The saturation field of a Heisenberg magnet on an infinite decorated chain of three sites per cell

Site i has spin sᵢ and spin vector Sᵢ (ħ = 1). H is the sum of h over all shifts of the site numbers by multiples of 3. When −BΣᵢ Sᵢᶻ is added, the fully polarized state is a ground state exactly when B ≥ B*. Enclose B* for
  (a) h = S₁·S₃ + S₁·S₅ + S₂·S₃ + S₂·S₄, with all spins 1/2
  (b) h = S₁·S₃ + S₁·S₅ + S₂·S₃ + S₂·S₄, with spin 1/2 on sites 1 and 2; 1 on site 3
  (c) h = S₁·S₃ + S₁·S₅ + S₂·S₃ + S₂·S₄, with all spins 1
  (d) h = S₁·S₃ + S₁·S₅ + S₂·S₃ + S₂·S₄, with all spins 3/2

Bounds are rounded outwards (lower ones down, upper ones up). Percentages come from the rounded numbers as printed.

(a) Put nᵢ = sᵢ − Sᵢᶻ ≥ 0 and let J be the couplings. Counted from the polarized state, the energy is Σ Jnᵢnⱼ + Σ (B − Σⱼ Jsⱼ)nᵢ plus the transverse exchange. With |A|² = A†A, that exchange is the cross part of W/2, where
  W = (2/7)|S₁⁺ + 2S₃⁺|² + (1/14)|2S₁⁺ + 3S₃⁺|² + |S₁⁺ + S₅⁺|² + (2/7)|S₂⁺ + 2S₃⁺|² + (1/14)|2S₂⁺ + 3S₃⁺|² + |S₂⁺ + S₄⁺|² + translates.
The rest of W is Σ κᵢSᵢ⁻Sᵢ⁺, and Sᵢ⁻Sᵢ⁺ = nᵢ(2sᵢ + 1 − nᵢ) ≤ 2sᵢnᵢ. Both W and Σ Jnᵢnⱼ are nonnegative and can be dropped. So no number of flips lowers the energy once B ≥ Σⱼ Jsⱼ + κᵢsᵢ at every site:
site | Σⱼ Jsⱼ | κᵢ | field
1 | 3/2 | 2/7 + 2/7 + 1 + 1 = 18/7 | 39/14
2 | 3/2 | 1 + 2/7 + 2/7 + 1 = 18/7 | 39/14
3 | 1 | 8/7 + 9/14 + 8/7 + 9/14 = 25/7 | 39/14
So B* ≤ 39/14.

One magnon, made by Σ uᵢSᵢ⁻, lowers the energy if B < Σ Jsᵢsⱼ(uᵢ − uⱼ)²/Σ sᵢuᵢ². With u = (2, 2, −1), changing sign from cell to cell,
  B* ≥ [(1/2)·3² + (1/2)·4²]/[2² + (1/2)·1²] = 25/9 ≥ 2.7777.

Hence 2.7777 ≤ B* ≤ 2.7858, a gap of 0.29% of the lower bound.

(b) Now
  W = (7/19)|S₁⁺ + S₃⁺|² + (1/19)|3S₁⁺ + 4S₃⁺|² + |S₁⁺ + S₅⁺|² + (7/19)|S₂⁺ + S₃⁺|² + (1/19)|3S₂⁺ + 4S₃⁺|² + |S₂⁺ + S₄⁺|² + translates.
It is enough that B reach these fields:
site | Σⱼ Jsⱼ | κᵢ | field
1 | 2 | 7/19 + 9/19 + 1 + 1 = 54/19 | 65/19
2 | 2 | 1 + 7/19 + 9/19 + 1 = 54/19 | 65/19
3 | 1 | 7/19 + 16/19 + 7/19 + 16/19 = 46/19 | 65/19
So B* ≤ 65/19.

With u = (5, 5, −2), changing sign from cell to cell,
  B* ≥ [7² + (1/2)·10²]/[5² + 2²] = 99/29 ≥ 3.4137.

Hence 3.4137 ≤ B* ≤ 3.4211, a gap of 0.22% of the lower bound.

(c) Now
  W = (2/7)|S₁⁺ + 2S₃⁺|² + (1/14)|2S₁⁺ + 3S₃⁺|² + |S₁⁺ + S₅⁺|² + (2/7)|S₂⁺ + 2S₃⁺|² + (1/14)|2S₂⁺ + 3S₃⁺|² + |S₂⁺ + S₄⁺|² + translates.
It is enough that B reach these fields:
site | Σⱼ Jsⱼ | κᵢ | field
1 | 3 | 2/7 + 2/7 + 1 + 1 = 18/7 | 39/7
2 | 3 | 1 + 2/7 + 2/7 + 1 = 18/7 | 39/7
3 | 2 | 8/7 + 9/14 + 8/7 + 9/14 = 25/7 | 39/7
So B* ≤ 39/7.

With u = (2, 2, −1), changing sign from cell to cell,
  B* ≥ [2·3² + 2·4²]/[2·2² + 1²] = 50/9 ≥ 5.5555.

Hence 5.5555 ≤ B* ≤ 5.5715, a gap of 0.29% of the lower bound.

(d) Now
  W = (2/7)|S₁⁺ + 2S₃⁺|² + (1/14)|2S₁⁺ + 3S₃⁺|² + |S₁⁺ + S₅⁺|² + (2/7)|S₂⁺ + 2S₃⁺|² + (1/14)|2S₂⁺ + 3S₃⁺|² + |S₂⁺ + S₄⁺|² + translates.
It is enough that B reach these fields:
site | Σⱼ Jsⱼ | κᵢ | field
1 | 9/2 | 2/7 + 2/7 + 1 + 1 = 18/7 | 117/14
2 | 9/2 | 1 + 2/7 + 2/7 + 1 = 18/7 | 117/14
3 | 3 | 8/7 + 9/14 + 8/7 + 9/14 = 25/7 | 117/14
So B* ≤ 117/14.

With u = (2, 2, −1), changing sign from cell to cell,
  B* ≥ [(9/2)·3² + (9/2)·4²]/[3·2² + (3/2)·1²] = 25/3 ≥ 8.3333.

Hence 8.3333 ≤ B* ≤ 8.3572, a gap of 0.29% of the lower bound.